Moment hierarchy for the spin-1 Heisenberg model on a bond-depleted triangular lattice, J = (−1, 1, 1)

Spins 1 sit on an infinite triangular lattice with 1/9 of its bonds removed. Its 2D cell has three sites (A, B1, B2), and B2(−1,0) is B2 shifted by (−1,0) cells. Each cell's eight bonds form three symmetry classes:
class 1, J₁ = −1: A–B1, A–B2(−1,0) (making three-site paths)
class 2, J₂ = 1: A–B1(−1,0), A–B1(−1,1), A–B2, A–B2(0,−1) (making one-dimensional strands)
class 3, J₃ = 1: B1–B2, B1–B2(0,−1) (making chains)
H = Σ J Sᵢ·Sⱼ counts each bond once, with ħ = 1. Bound the ground-state energy per site, e.

Bounds and proved ranges are rounded outwards (lower ends down, upper ends up). Gaps and percentages come from the printed numbers.

Let c₁, c₂, c₃ be the means of ⟨S·S⟩ over each class. Then e = −(2/3)c₁ + (4/3)c₂ + (2/3)c₃. Adding angular momenta shows −c₁ ≥ −1 on a bond, 4c₂ ≥ −5 on a four-arm star (A, B2, B1(−1,0), B2(0,−1), B1(−1,1)) and 2c₂ + 2c₃ ≥ −5 on a four-arm star (B1, B2, A(1,0), B2(0,−1), A(1,−1)). Multiplying by 2/3, 1/6 and 1/3 and summing gives e ≥ −3.1667.

Any state bounds e from above. These repeat a unit along the given cell vectors, perhaps with commuting or disjoint gates on top, so that interval arithmetic can evaluate them on the infinite lattice.
optimized unit | repeated by | e ≤
six unentangled spins | (2,−1) (0,1) | −2.6666
six spins with 16 commuting gates exp(−iθSᶻSᶻ), one a bond, in local axes | (2,−1) (0,1) | −2.8952
one 10-site and one 8-site cluster | (2,0) (2,−3) | −2.8224
one 10-site, one 9-site and one 5-site cluster joined by seven 3-site and one 2-site gate | (2,1) (2,−3) | −2.9014

The matrix ⟨P†Q⟩ over any list of operators is positive semidefinite in every state. A ground state averaged over symmetries keeps its energy, so entries can be equated under translations and 4 point operations, and many vanish or coincide by spin symmetries and time reversal. Optimizing over the remaining entries, or moments, is a semidefinite program, whose dual certificate is verified in interval arithmetic. Lists are centred on A and B1, with 1 included, and reach is the sum of an operator's sites' distances from the centre, in bonds. For example, with A, B1, B2 as sites 0 to 2, the matrix's real part, summed over components, includes
P \ Q | S₀ | S₁ | S₂ | iS₀×S₁ | iS₀×S₂
S₀ | 2 | c₁ | c₂ | −c₁ | −c₂
S₁ | c₁ | 2 | c₃ | c₁ | 0
S₂ | c₂ | c₃ | 2 | 0 | c₂
iS₀×S₁ | −c₁ | c₁ | 0 | 4 − c₁ − ⟨(S₀·S₁)²⟩ | 2c₃ − Re⟨(S₀·S₁)(S₀·S₂)⟩
iS₀×S₂ | −c₂ | 0 | c₂ | 2c₃ − Re⟨(S₀·S₁)(S₀·S₂)⟩ | 4 − c₂ − ⟨(S₀·S₂)²⟩

rung | operators added (how many at each centre) | moments | e ≥ | relative gap to −2.9014 | uncertified c₁, c₂, c₃ | seconds
1 | Sᵢ to reach 1 (7+6) | 11 | −5.3334 | 84% | 2.00, −2.00, −2.00 | <0.1
2 | Sᵢ to reach 3 (35+33) | 66 | −5.3334 | 84% | 2.00, −2.00, −2.00 | <0.1
3 | Sᵢ·Sⱼ on bonds to reach 4 (34+34) | 193 | −5.3334 | 84% | 2.00, −2.00, −2.00 | <0.1
4 | Sᵢ×Sⱼ on bonds to reach 4 (34+34) | 412 | −3.0485 | 5.1% | 0.97, −1.19, −1.22 | 0.2
5 | rank-2 SᵢSⱼ on bonds to reach 4 (34+34) | 412 | −3.0484 | 5.1% | 0.97, −1.19, −1.22 | 0.3
6 | products of spins two steps apart to reach 2 (63+54) | 1050 | −3.0047 | 3.6% | 0.95, −1.17, −1.21 | 1
7 | three-spin products to reach 2 (60+40) | 1365 | −2.9996 | 3.4% | 0.95, −1.17, −1.20 | 2
8 | Sᵢ to reach 6 (115+118); Sᵢ·Sⱼ on bonds to reach 6 (74+71); Sᵢ×Sⱼ on bonds to reach 6 (74+71); rank-2 SᵢSⱼ on bonds to reach 6 (74+71) | 4353 | −2.9770 | 2.6% | 0.95, −1.16, −1.20 | 26
Rank 2 is the symmetric traceless part of the tensor product, and pairs two steps apart get all three products. Three-spin products live on connected triples, as Sᵢ(Sⱼ·Sₖ) and Sᵢ·(Sⱼ×Sₖ). The levels of a bond require −c₁ ≥ −1, but rungs 1, 2 and 3 have −2.00, −2.00 and −2.00. Rung 4 has −0.97.

Starting from rung 7's −2.9996, each group of operators is either dropped or extended by one shell, and the extensions' gains were used to choose rung 8:
operators | e ≥ if dropped | next reach (how many) | moments | e ≥ if extended
Sᵢ | −3.0635 | 4 (55+57) | 1871 | −2.9890
Sᵢ·Sⱼ on bonds | −3.0069 | 5 (58+61) | 1614 | −2.9993
Sᵢ×Sⱼ on bonds | −3.0597 | 5 (58+61) | 1862 | −2.9896
rank-2 SᵢSⱼ on bonds | −2.9996 | 5 (58+61) | 2111 | −2.9996
products of spins two steps apart | −3.0166 | 3 (111+114) | 1891 | −2.9982
three-spin products | −3.0047 | 3 (132+112) | 2787 | −2.9970
Dropping Sᵢ costs most, 0.0639 or 65% of that rung's gap. Of the extensions that were run, that of Sᵢ gains most, 0.0106 or 11% of that rung's gap.

Rung 8 raises the −3.1667 worked out above to −2.9770, with a separate certificate that isn't printed. So −2.9770 ≤ e ≤ −2.9014, which is 0.2348 to 0.3104 below the unentangled state's −2.6666. Quantum Monte Carlo on 972 sites at temperature 1/20 gives an uncertified −2.9503 ± 0.0007, 35% of the way from the lower bound to the upper. Minimizing and maximizing a mean under rung 7 and e ≤ −2.9014 bounds it too.
symmetry-averaged mean | rung 8, uncertified | best trial state | proved range
c₁ | 0.950 | 0.944 | ≥ 0.811
c₂ | −1.159 | −1.117 | −1.227 to −1.049
c₃ | −1.196 | −1.173 | −1.319 to −1.009
S·S on A–A(1,0) (2 steps) | −0.939 | not run | −1.138 to −0.615
S·S on A–A(0,1) (2 steps) | 0.935 | not run | ≥ 0.625
S·S on A–B2(1,−1) (3 steps) | 0.874 | not run | ≥ 0.350
S·S on A–B1(1,0) (3 steps) | −0.866 | not run | not run
S·S on A–A(2,−1) (4 steps) | 0.864 | not run | not run

At other values of J₂, rung 7 and a state with commuting gates, its repeating unit and angles chosen afresh for each row, give these bounds, beside the rung's uncertified means:
J₂ | e ≥ | e ≤ | relative gap | c₁ | c₂ | c₃ | S·S on A–A(1,0)
0.25 | −1.8584 | −1.8057 | 2.9% | 0.96 | −1.09 | −1.28 | −1.07
0.5 | −2.2301 | −2.1607 | 3.2% | 0.96 | −1.13 | −1.25 | −1.02
0.75 | −2.6117 | −2.5248 | 3.4% | 0.96 | −1.16 | −1.22 | −0.99
1.25 | −3.3917 | −3.2700 | 3.7% | 0.95 | −1.18 | −1.19 | −0.93
1.5 | −3.7870 | −3.6481 | 3.8% | 0.94 | −1.19 | −1.17 | −0.91
2 | −4.5841 | −4.4113 | 3.9% | 0.93 | −1.20 | −1.15 | −0.88